A Delsarte–Yudin test of the axes through an eigenspace embedding of the Sylvester graph as a ground state of exp(−r²) on ℝP¹⁵

N = 36 undirected axes in ℝ¹⁶ act as classical particles. Two at an angle θ have the distance r = sin θ. The energy E sums exp(−r²) over all 630 pairs, and E₀ is its minimum. The candidate is the axes through the vertices of the Sylvester graph, which is distance-regular with intersection array {5, 4, 2; 1, 1, 4}, projected on the eigenspace 2 of its adjacency matrix and normalized.

Bounds are rounded outwards (lower ones down, upper ones up). Unlike other decimals, differences from a bound (also as percentages) use its printed value.

A vertex has 5, 20, 10 others at graph distances 1, 2, 3. The eigenvalue equation for the inner products t_i at distance i reads 5t₁ = 2, 1 + 4t₂ = 2t₁, t₁ + 2t₂ + 2t₃ = 2t₂, so they are 2/5, −1/20, −1/5. Their squares sum to 9/4 over all vertices, which confirms the dimension 36/(9/4) = 16. For axes these inner products are squared.

With t = cos²θ, a pair has f(t) = exp(t − 1). The zonal polynomials of ℝP¹⁵ are P₁ = (16t − 1)/15, P₂ = (120t² − 36t + 1)/85, P₃ = (704t³ − 440t² + 60t − 1)/323, P₄ = (18304t⁴ − 18304t³ + 5280t² − 440t + 5)/4845, P₅ = (53248t⁵ − 74880t⁴ + 34944t³ − 6240t² + 360t − 3)/7429, … Decimals are calculated from unrounded values, and then rounded.
t | partners n | f | P₁ | P₂ | P₃ | P₄ | P₅
1/400 | 20 | 0.3688003 | −8/125 | 3643/340000 | −0.0026401 | 0.00081171 | −0.00028785
1/25 | 10 | 0.3828929 | −3/125 | −31/10625 | 11579/5046875 | −0.0010891 | 0.00046657
4/25 | 5 | 0.4317105 | 13/125 | −211/10625 | 3431/5046875 | 0.0014016 | −0.00074078
So E/N = ½ Σ n f = 6.681744. The candidate's structure factors S_k = 1 + Σ n P_k are S₁ = 0, S₂ = 18459/17000, S₃ = 0.97354, S₄ = 1.0124, S₅ = 0.99520, so it's a 1-design. Any configuration's S_k are sums of squares, and for h = Σ c_k P_k,
2E/N = 36c₀ − h(1) + Σ n (f − h) + Σ_(k≥1) c_k S_k.
A bound needs h ≤ f and c₁, c₂, … ≥ 0.

Interpolating f at its own 1/400, 1/400, 1/25, 1/25, 4/25, 4/25 gives Newton coefficients 0.3688003, 0.3688003, 0.1867269, 0.06263229, 0.01610264, 0.003280798, and h = 0.3929613 + 0.4031223 P₁ + 0.1615011 P₂ + 0.03627979 P₃ + 0.005270756 P₄ + 0.0004577271 P₅. It proves E₀/N ≥ 6.5735, and misses the candidate by (c₂S₂ + c₃S₃ + c₄S₄ + c₅S₅)/2 ≈ 0.108.

With S₁ = 0 the 35 partners have the mean t = 1/28, so Jensen's inequality suggests a tangent there. At t = 1/28, f = 0.3812554 and f′ = 0.3812554, so the tangent is h = 0.3914676 + 0.357427 P₁. The slack f − h = (t − 1/28)² f⁽²⁾(ξ)/2 is nonnegative, like every derivative of f. Hence E₀/N ≥ (36c₀ − h(1))/2 ≈ (36 × 0.3914676 − 0.7488946)/2, and
6.67196 ≤ E₀/N ≤ 6.68175.

These bounds differ by 0.00979, which is 5.0% of the 0.195 saved over random positions. Of the slack, 21.3% comes from t = 1/400, 0.2% from t = 1/25 and 78.5% from t = 4/25. The candidate is not a ground state: numerical descent reaches a verified E/N ≤ 6.67246, which is below the candidate's E/N by 0.00928, or 95% of the gap. So 6.67196 ≤ E₀/N ≤ 6.67246.